Power iteration with two-sided bounds for the quantum Blume–Capel model on a triangle

The bonds ⟨ij⟩ are 1–2, 1–3, 2–3. For spins 1, H = Σ J SᵢᶻSⱼᶻ + Σ D (Sᵢᶻ)² − Σ h Sᵢˣ. Enclose the lowest eigenvalue E₀ for
  (a) J = −1; D = 2; h = 4
  (b) J = −3; D = 3; h = 4

Bounds are rounded outwards (lower ones down, upper ones up). Percentages come from the rounded numbers as printed.

(a) To avoid roots, write each coefficient as ψ times √2 for every site with Sᶻ = 0. No off-diagonal element is positive, so by Perron–Frobenius some ground state is nonnegative and has every symmetry. Up to the site permutations (1 2 3) and (1 2), and flipping all spins, the amplitudes (with their weights) are ψ₁ on ↑↑↑ (2), ψ₂ on ↑↑0 (12), ψ₃ on ↑↑↓ (6), ψ₄ on ↑00 (24), ψ₅ on ↑0↓ (12), ψ₆ on 000 (8). The weight w counts the configurations that share an amplitude, times 2 for each site with Sᶻ = 0. H is symmetric for the squared norm Σ wψ², and ⟨H⟩ = Σ wψ(Hψ)/Σ wψ². On the amplitudes, H acts as
  (Hψ)₁ = 3ψ₁ − 12ψ₂
  (Hψ)₂ = −2ψ₁ + 3ψ₂ − 2ψ₃ − 8ψ₄
  (Hψ)₃ = −4ψ₂ + 7ψ₃ − 8ψ₅
  (Hψ)₄ = −4ψ₂ + 2ψ₄ − 4ψ₅ − 4ψ₆
  (Hψ)₅ = −4ψ₃ − 8ψ₄ + 5ψ₅
  (Hψ)₆ = −12ψ₄

For any positive ψ, E₀ lies between the least and the greatest ratio Hψ/ψ (Collatz–Wielandt), taken entry by entry. A well-chosen constant minus H amplifies the ground state. Apply 4 − H repeatedly, removing common factors. Each row gives valid bounds, rounded outwards, with the first entry that sets each, and the best are kept:
ψ | Hψ | least ratio | greatest ratio
(1, 1, 1, 1, 1, 1) | (−9, −9, −5, −10, −7, −12) | −12.0000 (ψ₆) | −5.0000 (ψ₃)
(13, 13, 9, 14, 11, 16) | (−117, −117, −77, −132, −93, −168) | −10.5000 (ψ₆) | −8.4545 (ψ₅)
(169, 169, 113, 188, 137, 232) | (−1521, −1561, −981, −1776, −1271, −2256) | −9.7242 (ψ₆) | −8.6814 (ψ₃)
The last ψ has ⟨H⟩ = −18634896/1980544 ≤ −9.4089.

Hence −9.7242 ≤ E₀ ≤ −9.4089, a gap of 3.4% of the trial energy's depth below the best unsymmetrized configuration (at 0). Numerically (uncertified) E₀ ≈ −9.4154, so the lower bound has 98% of the slack.

(b) Now
  (Hψ)₁ = −12ψ₂
  (Hψ)₂ = −2ψ₁ + 3ψ₂ − 2ψ₃ − 8ψ₄
  (Hψ)₃ = −4ψ₂ + 12ψ₃ − 8ψ₅
  (Hψ)₄ = −4ψ₂ + 3ψ₄ − 4ψ₅ − 4ψ₆
  (Hψ)₅ = −4ψ₃ − 8ψ₄ + 9ψ₅
  (Hψ)₆ = −12ψ₄

Apply 8 − H repeatedly:
ψ | Hψ | least ratio | greatest ratio
(1, 1, 1, 1, 1, 1) | (−12, −9, 0, −9, −3, −12) | −12.0000 (ψ₁) | 0.0000 (ψ₃)
(20, 17, 8, 17, 11, 20) | (−204, −141, −60, −141, −69, −204) | −10.2000 (ψ₁) | −6.2727 (ψ₅)
(364, 277, 124, 277, 157, 364) | (−3324, −2361, −876, −2361, −1299, −3324) | −9.1319 (ψ₁) | −7.0645 (ψ₃)
The last ψ has ⟨H⟩ = −38742312/4475248 ≤ −8.6570.

Hence −9.1319 ≤ E₀ ≤ −8.6570, a gap of 5.5% of the trial energy's depth below the best unsymmetrized configuration (at 0). Numerically E₀ ≈ −8.6688, so the lower bound has 98% of the slack.